Is there a complete gap above band 1 of a body-centred tetragonal lattice with space group I4/m?

An atom in the infinite continuum has H = −∇² + V with

V = −1.5 (cos x cos z + cos y cos z) + 1.5 [cos(2x + y) cos z + cos(x − 2y) cos z].

The coordinates are the phases bᵢ·r of the conventional cell's reciprocal basis, so ∇² = ∂x² + ∂y² + 0.75∂z², with energies in units of ħ²b₁²/2m. Reciprocal vectors G = (h, j, l) have integer entries with h + j + l even, and |G|² = h² + j² + 0.75l². Bound Δ = min E₂(k) − max E₁(k), over the whole Brillouin zone of the primitive cell.

Bounds are rounded outwards (lower ones down, upper ones up), and squared distances are rounded up. Percentages and bounds on Δ come from the printed numbers, unless marked “before rounding” or “by slope”.

Term by term V ≥ −(1.5×2 + 1.5×2) = −6, and subdividing the cell proves V ≥ v = −3.94.

Symmetry and time reversal leave 1/8 of the zone, a polyhedron with corners Γ = (0, 0, 0), (1/2, 1/2, 0), (1/2, −1/2, 0), (1/2, 1/2, 1/2), (1/2, −1/2, 1/2), (0, 0, 1), (7/8, 1/8, 0), (7/8, −1/8, 0), (1/8, 1/8, 1) and (1/8, −1/8, 1), where |k|² ≤ 25/32. Plane waves up to a cutoff give upper bounds. On the rest H(k) ≥ d(G) = (|G| − |k|max)² − 3.94. If every d exceeds 0.4, subtracting Σ V|G⟩⟨G|V/(d − 0.4) over them (Schur) gives a lower matrix, whose levels below 0.4 are lower bounds at every k. Where a coarse search puts the edges, the two matrices give:

G² up to | waves | least d | E₁ at (0, 0, 1) | E₂ at (1/2, 1/2, 0)
5 | 27 | (√5.75 − 0.884)² − 3.94 ≈ −1.6 | ≤ −0.281, no lower bound | ≤ 0.231, no lower bound
8 | 63 | (√9.75 − 0.884)² − 3.94 ≈ 1.1 | [−0.857, −0.454] | [−0.618, −0.092]
14 | 145 | (√15.75 − 0.884)² − 3.94 ≈ 5.6 | [−0.5144, −0.5108] | [−0.155, −0.143]
23.75 | 305 | (√25.75 − 0.884)² − 3.94 ≈ 13.6 | [−0.51267, −0.51243] | [−0.14977, −0.14930]

With 305 waves, the symmetry points and corners show that Δ ≤ −0.149 + 0.513 = 0.364:

k | levels for V = 0 | E₁ | E₂
Γ | 0, 7/4 (×8) | [−0.743, −0.741] | [0.302, 0.304]
(1/2, 0, 1/2) | 7/16 (×2) | [−0.591, −0.589] | [−0.046, −0.045]
(1/2, 1/2, 0) | 1/2 (×2) | [−0.537, −0.536] | [−0.150, −0.149]
(1/2, 1/2, 1/2) | 11/16 (×4) | [−0.534, −0.532] | [−0.022, −0.021]
(0, 0, 1) | 3/4 (×2) | [−0.513, −0.512] | [0.116, 0.117]
(7/8, 1/8, 0) | 25/32 (×4) | [−0.517, −0.515] | [0.045, 0.047]

In between, use that H(k) − |k|² is affine in k. Cut the domain into seven cells and freeze the lowest state of each centre. Its energy is at least E₁ and convex in k, so the corners prove E₁ ≤ −0.261:

corners (worst 6 cells) | top Ritz value there
Γ, (1/2, 1/2, 1/2), (1/2, −1/2, 1/2), (1/8, −1/8, 1) | −0.521, −0.261, −0.295, −0.288
Γ, (1/2, 1/2, 1/2), (1/2, −1/2, 1/2), (7/8, −1/8, 0) | −0.512, −0.266, −0.295, −0.265
Γ, (1/2, −1/2, 0), (1/2, −1/2, 1/2), (7/8, −1/8, 0) | −0.489, −0.459, −0.349, −0.280
Γ, (1/2, 1/2, 0), (1/2, 1/2, 1/2), (7/8, 1/8, 0) | −0.489, −0.459, −0.349, −0.281
Γ, (1/2, 1/2, 1/2), (7/8, 1/8, 0), (7/8, −1/8, 0) | −0.428, −0.304, −0.357, −0.320
Γ, (1/2, 1/2, 1/2), (1/8, 1/8, 1), (1/8, −1/8, 1) | −0.449, −0.316, −0.370, −0.325

For E₂, cut the domain afresh, and in each cell add to the lower matrix a large multiple of the projector on the centre's lowest state. That has rank one, so the least eigenvalue μ is still at most E₂. For any point c, μ − |k − c|² is concave in k, so its least value at the corners bounds the whole cell. With rounded entries this gives E₂ ≥ −0.455:

corners (worst 6 cells) | μ there | c | squared distance to c | least difference
Γ, (1/2, 1/2, 1/2), (1/2, −1/2, 1/2), (1/8, −1/8, 1) | 0.251, −0.205, −0.198, 0.024 | (0.5, 0, 0.5) | 0.438, 0.250, 0.250, 0.344 | −0.455
Γ, (1/2, 1/2, 1/2), (1/2, −1/2, 1/2), (7/8, −1/8, 0) | 0.185, −0.192, −0.180, −0.126 | (0.52, 0.01, 0.47) | 0.437, 0.242, 0.262, 0.310 | −0.442
Γ, (1/2, 1/2, 1/2), (7/8, 1/8, 0), (7/8, −1/8, 0) | 0.107, −0.135, −0.064, −0.104 | (0.59, 0.17, 0.22) | 0.414, 0.176, 0.120, 0.205 | −0.311
Γ, (1/2, 1/2, 1/2), (1/8, 1/8, 1), (1/8, −1/8, 1) | 0.261, −0.174, 0.043, 0.014 | (0.35, 0.26, 0.67) | 0.527, 0.102, 0.151, 0.281 | −0.276
Γ, (1/2, 1/2, 0), (1/2, 1/2, 1/2), (7/8, 1/8, 0) | 0.141, −0.203, −0.103, −0.100 | (0.54, 0.3, 0.12) | 0.393, 0.053, 0.150, 0.154 | −0.256
Γ, (1/2, −1/2, 0), (1/2, −1/2, 1/2), (7/8, −1/8, 0) | 0.145, −0.204, −0.104, −0.095 | (0.54, −0.31, 0.12) | 0.399, 0.049, 0.146, 0.158 | −0.254

Conversely, E₁ ≥ −0.51267 at (0, 0, 1) and E₂ ≤ −0.1493 at (1/2, −1/2, 0), so Δ ≤ 0.36337. The slack is the distance to that, as a share of its size. Now bisect the worst cell repeatedly, each half keeping its parent's bound if that is better. Here the corner values and distances aren't rounded. For comparison, the last column uses only that √(E + 3.94) has slope at most 1 in k, with at least as many cells.

cells | max E₁ ≤ | min E₂ ≥ | Δ ≥ | slack | time | Δ ≥, by slope
7 + 7 | −0.261 | −0.452 | −0.191 | 153% | 0.4 s | −4.352
40 + 40 | −0.358 | −0.212 | 0.146 | 60% | 3.0 s | −2.579
200 + 200 | −0.478 | −0.152 | 0.326 | 10% | 16 s | −1.138
800 + 800 | −0.5112 | −0.1498 | 0.3614 | 0.54% | 69 s | −0.476

So 0.3614 ≤ Δ ≤ 0.36337, and the gap is complete. Before rounding, the cutoff's uncertainty in the two levels behind the upper bound makes up 37% of this interval. Discarding the cells whose bounds rule them out puts the minimum within 0.13 of (1/2, −1/2, 0), up to symmetry.

The same proof at other depths gives:

V scaled by | max E₁ | min E₂ | Δ
0.25 | [0.556, 0.581] | [0.446, 0.460] | [−0.135, −0.096]
0.5 | [0.239, 0.264] | [0.332, 0.339] | [0.068, 0.100]
0.75 | [−0.121, −0.093] | [0.131, 0.134] | [0.224, 0.255]
1 | [−0.51267, −0.5112] | [−0.1498, −0.1493] | [0.3614, 0.36337]

The gap opens between 0.25 and 0.5 times this depth.